Spectral gap of a quantum graph with twelve vertices and 16 wires

The wires are DK, EG, EI, GH, GL of length 1; AB, AH, BD, CF, DF, FH of length 2; AJ, BC, CE, CI, HI of length 3. The Hamiltonian is −d²/dx², with ψ continuous and outgoing slopes that add up to zero at each vertex, so λ₁ = 0. Bound the gap λ₂. Does an extra wire raise it or lower it?

Bounds are rounded outwards (lower ones down, upper ones up). Percentages and ratios come from the printed bounds.

Cutting AJ, DK or GL disconnects the graph, so rearrangement compares it only with an interval of the same length 32 (Nicaise): λ₂ ≥ π²/1024 ≥ 0.00963.

From above, take ψ linear on each wire, with A = 4, B = 2, C = −2, D = 1, E = −3, F = −1, G = −2, H = −1, I = −3, J = 8, K = 1, L = −2.

wire | ℓ | ∫ψ′² | ∫ψ | ∫ψ²
AB | 2 | 2 | 6 | 56/3
AH | 2 | 25/2 | 3 | 26/3
AJ | 3 | 16/3 | 18 | 112
BC | 3 | 16/3 | 0 | 4
BD | 2 | 1/2 | 3 | 14/3
CE | 3 | 1/3 | −15/2 | 19
CF | 2 | 1/2 | −3 | 14/3
CI | 3 | 1/3 | −15/2 | 19
DF | 2 | 2 | 0 | 2/3
DK | 1 | 0 | 1 | 1
EG | 1 | 1 | −5/2 | 19/3
EI | 1 | 0 | −3 | 9
FH | 2 | 0 | −2 | 2
GH | 1 | 1 | −3/2 | 7/3
GL | 1 | 0 | −2 | 4
HI | 3 | 4/3 | −6 | 13
all | 32 | 193/6 | −4 | 229

With its mean removed, λ₂ ≤ (193/6)/(229 − (−4)²/32) = 193/1371 ≤ 0.1408.

On all such functions, ∫ψ′² − 0.138∫ψ² has the diagonal (1.011, 1.011, 0.994, 1.77, 2.103, 1.224, 2.862, 1.965, 1.345, 0.1953, 0.954, 0.954) and the off-diagonals −1.023 for ℓ = 1, −0.546 for ℓ = 2 and −0.4023 for ℓ = 3. Of its pivots 1.01, 0.717, 0.768, 1.23, 1.87, 0.283, 2.15, −2.65, 2.89, 0.032, 0.295, 0.061, one is negative, so these functions' gap exceeds 0.138. The rest of a general ψ vanishes at the vertices, adds its energy without a cross term, and costs at least π²/9. By Cauchy–Schwarz, 1/λ₂ ≤ 1/0.138 + 9/π², so λ₂ ≥ 0.1225. Dividing the wires into equal elements, the same two arguments give:

length | nodes | lower | upper | width/upper | time
1 | 28 | 0.1282 | 0.1300 | 1.4% | 1 ms
1/2 | 60 | 0.12847 | 0.12890 | 0.33% | 3 ms
1/4 | 124 | 0.12853 | 0.12864 | 0.086% | 8 ms
1/8 | 252 | 0.128544 | 0.128572 | 0.022% | 40 ms

On a wire of length ℓ, a solution of energy k² is fixed by its end values, which allows an exact count. The number of levels below k² is Σ⌊kℓ/π⌋ plus the number of negative Gaussian pivots of the vertex matrix with diagonal Σ cot kℓ and off-diagonals −1/sin kℓ.

Here every kℓ is below π, so only the pivots count.

k | pivots, A to L | count
0.35853 | 2.83, 2.02, 2.13, 3.47, 5.21, 0.808, 6.00, −7.10, 8.46, 0.074, 0.829, 0.0010 | 1
0.35854 | 2.83, 2.02, 2.13, 3.47, 5.21, 0.807, 6.00, −7.10, 8.46, 0.074, 0.829, −0.00025 | 2

The count alone gives 0.1285437 ≤ λ₂ ≤ 0.1285510, and its lower bound is 13 times the first one. The elements' best lower bound is sharper, so in all 0.128544 ≤ λ₂ ≤ 0.1285510.

An extra wire adds both a connection and some length. The same count is repeated for four of the 66 pairs of vertices, starting where the trial ψ differs most.

added | ℓ | trial ψ at its vertices | new λ₂ ≥ | new λ₂ ≤ | change of midpoint
EJ | 1 | −3, 8 | 0.17331 | 0.17332 | +35%
EJ | 3 | −3, 8 | 0.15795 | 0.15796 | +23%
EJ | 8 | −3, 8 | 0.081945 | 0.081946 | −36%
BI | 1 | 2, −3 | 0.14320 | 0.14321 | +11%
BI | 3 | 2, −3 | 0.13879 | 0.13880 | +8.0%
BI | 8 | 2, −3 | 0.12509 | 0.12510 | −2.7%
KL | 1 | 1, −2 | 0.13129 | 0.13130 | +2.1%
KL | 3 | 1, −2 | 0.12952 | 0.12953 | +0.76%
KL | 8 | 1, −2 | 0.090249 | 0.090250 | −30%
FG | 1 | −1, −2 | 0.12884 | 0.12885 | +0.23%
FG | 3 | −1, −2 | 0.12637 | 0.12638 | −1.7%
FG | 8 | −1, −2 | 0.10922 | 0.10923 | −15%

Among these, the largest rise is 35%, for EJ of length 1, and the largest fall is 36%, for EJ of length 8.